Sturmian bounds for HeH₄⁵⁺ as a piece of the diamond lattice

Nuclei 1–5, of charges 1, 2, 1, 1, 1, are fixed at (0,0,1), (1,1,0), (1,3,2), (2,2,1) and (3,1,2), in units of 1.2/√3. An electron in ℝ³, at distances r₁, …, r₅ from them, has H = −½Δ − 1/r₁ − 2/r₂ − 1/r₃ − 1/r₄ − 1/r₅ in atomic units. We enclose its ground energy E.

Bounds are rounded outwards (lower ones down, upper ones up), and the ratios Mv/v up for E's lower bound and down for its upper one. Gaps and percentages of −E come from the printed bounds.

The point group Cs makes the sites within {3,5} equivalent. The table gives the distances Rᵢⱼ, the potential of the other charges Zⱼ, and ⟨H⟩ (rounded up) in each nucleus's own 1s orbital. Distances, overlaps and matrices are shown rounded, but used unrounded.
site | to 1 | to 2 | to 3 | to 4 | to 5 | Σ Zⱼ/Rᵢⱼ | 1s energy
1 | 0 | 1.2 | 2.30 | 1.96 | 2.30 | 3.05 | −3.15
2 | 1.2 | 0 | 1.96 | 1.2 | 1.96 | 2.69 | −4.63
3 | 2.30 | 1.96 | 0 | 1.2 | 1.96 | 2.80 | −3.02
4 | 1.96 | 1.2 | 1.2 | 0 | 1.2 | 3.84 | −3.64
Site 2 gives E ≤ −4.63, and merging all 6 units of charge gives E ≥ −18.

In the inner product of −½Δ + k²/2, k/rᵢ = Σₙ Pᵢₙ/n, where Pᵢₙ projects on the n² Sturmians of shell n about site i (hydrogen orbitals, all with exponent k). So H ≥ −k²/2 exactly when K = Σ ZᵢPᵢₙ/n is at most k (Birman–Schwinger). Past shell N, replacing 1/n by 1/(N+1) raises K and gives a lower bound on E, while replacing it by 0 gives an upper bound. As Σₙ Pᵢₙ = 1, either leaves a finite matrix.

For N = 1, K ≤ 3 + ½Σ ZᵢPᵢ₁, and that sum's nonzero eigenvalues are those of Mᵢⱼ = S(Rᵢⱼ)Zⱼ, with the overlap S(R) = (1+kR)e^(−kR). For a positive v, the top one lies between the least and greatest (Mv)ᵢ/vᵢ (Collatz–Wielandt). At k = 4.1, S(1.2) = 0.043, S(1.96) = 0.0029 and S(2.30) = 0.00084. Here are M, with its columns summed over equivalent sites, and a v:
M | 1 | 2 | 3,5 | 4 | v | Mv/v
1 | 1 | 0.086 | 0.002 | 0.003 | 1 | 1.092
2 | 0.043 | 2 | 0.006 | 0.043 | 1 | 2.093
3 | 0.001 | 0.006 | 1.003 | 0.043 | 1 | 1.053
4 | 0.003 | 0.086 | 0.086 | 1 | 1 | 1.176
So K ≤ 3 + 2.093/2 ≤ 4.1, and E ≥ −8.405.
For the upper bound, K ≥ Σ ZᵢPᵢ₁. At k = 2.25, S(1.2) = 0.249, S(1.96) = 0.066 and S(2.30) = 0.035. Here are M, with its columns summed over equivalent sites, and a v:
M | 1 | 2 | 3,5 | 4 | v | Mv/v
1 | 1 | 0.497 | 0.070 | 0.066 | 6 | 2.272
2 | 0.249 | 2 | 0.132 | 0.249 | 14 | 2.259
3 | 0.035 | 0.132 | 1.066 | 0.249 | 3 | 2.330
4 | 0.066 | 0.497 | 0.497 | 1 | 7 | 2.264
So K reaches 2.259 ≥ 2.25, and E ≤ −2.53125.

More shells, with k tuned, give these bounds in interval arithmetic. Only functions invariant under Cs are needed, as the ground state is positive.
N | functions | tail 6/(N+1) | lower | upper | gap/(−E) | time
1 | 4 | 3 | −8.02 | −2.55 | 114% | 20 ms
2 | 17 | 2 | −5.77 | −3.47 | 48% | 10 ms
3 | 44 | 3/2 | −5.12 | −4.22 | 19% | 30 ms
4 | 90 | 6/5 | −4.95 | −4.58 | 7.7% | 40 ms
6 | 259 | 6/7 | −4.86 | −4.74 | 2.5% | 80 ms
8 | 564 | 2/3 | −4.836 | −4.783 | 1.1% | 0.3 s
12 | 1742 | 6/13 | −4.823 | −4.804 | 0.40% | 4.1 s
From N = 8 to 12 the gap falls like N^−2.5. The upper bound passes site 2's −4.63 by N = 6. An uncertified Ritz calculation in 260 Gaussians gives −4.816.

A cut only misprices the weight beyond it. Here, uncertified, are the N = 12 trial state's weights ⟨Pᵢₙ⟩ in percent, the Gaussians' ⟨1/rᵢ⟩ = −∂E/∂Zᵢ, and the same derivative of the N = 2 lower bound.
site | n=1 | 2 | 3 | 4 | 5 | 6 | n>6 | ⟨1/rᵢ⟩ | at N=2
1 | 7.0 | 25.3 | 38.5 | 18.1 | 4.1 | 2.1 | 4.9 | 0.837 | 1.16
2 | 72.3 | 20.9 | 5.2 | 1.1 | 0.2 | 0.1 | 0.2 | 1.86 | 3.03
3 | 1.7 | 8.9 | 24.7 | 30.7 | 15.6 | 5.6 | 12.8 | 0.592 | 1.04
4 | 16.9 | 32.0 | 30.0 | 11.2 | 3.6 | 1.8 | 4.5 | 1.02 | 1.17
So ⟨−½Δ⟩ ≈ −4.816 + 0.837 + 2×1.86 + 2×0.592 + 1.02 ≈ 1.9. Cutting only some sites from 8 shells to 2 drops the lower bound from −4.836 to −5.351 for {3,5} (11% of −E), −4.931 for {1} (2.0%), −4.914 for {4} (1.6%) and −4.846 for {2} (0.21%).

Taking one nucleus away, with the others fixed, releases its repulsion less the rise in E:
removed | N | new E | repulsion lost | net energy released
1 | 11 | [−4.049, −4.029] | [3.047, 3.048] | [2.253, 2.293]
2 | 11 | [−2.6250, −2.6213] | [5.374, 5.375] | [3.172, 3.196]
3 | 8 | [−4.264, −4.224] | [2.799, 2.800] | [2.200, 2.260]
4 | 11 | [−3.918, −3.892] | [3.843, 3.844] | [2.912, 2.958]
Losing nucleus 2 provably releases most among these.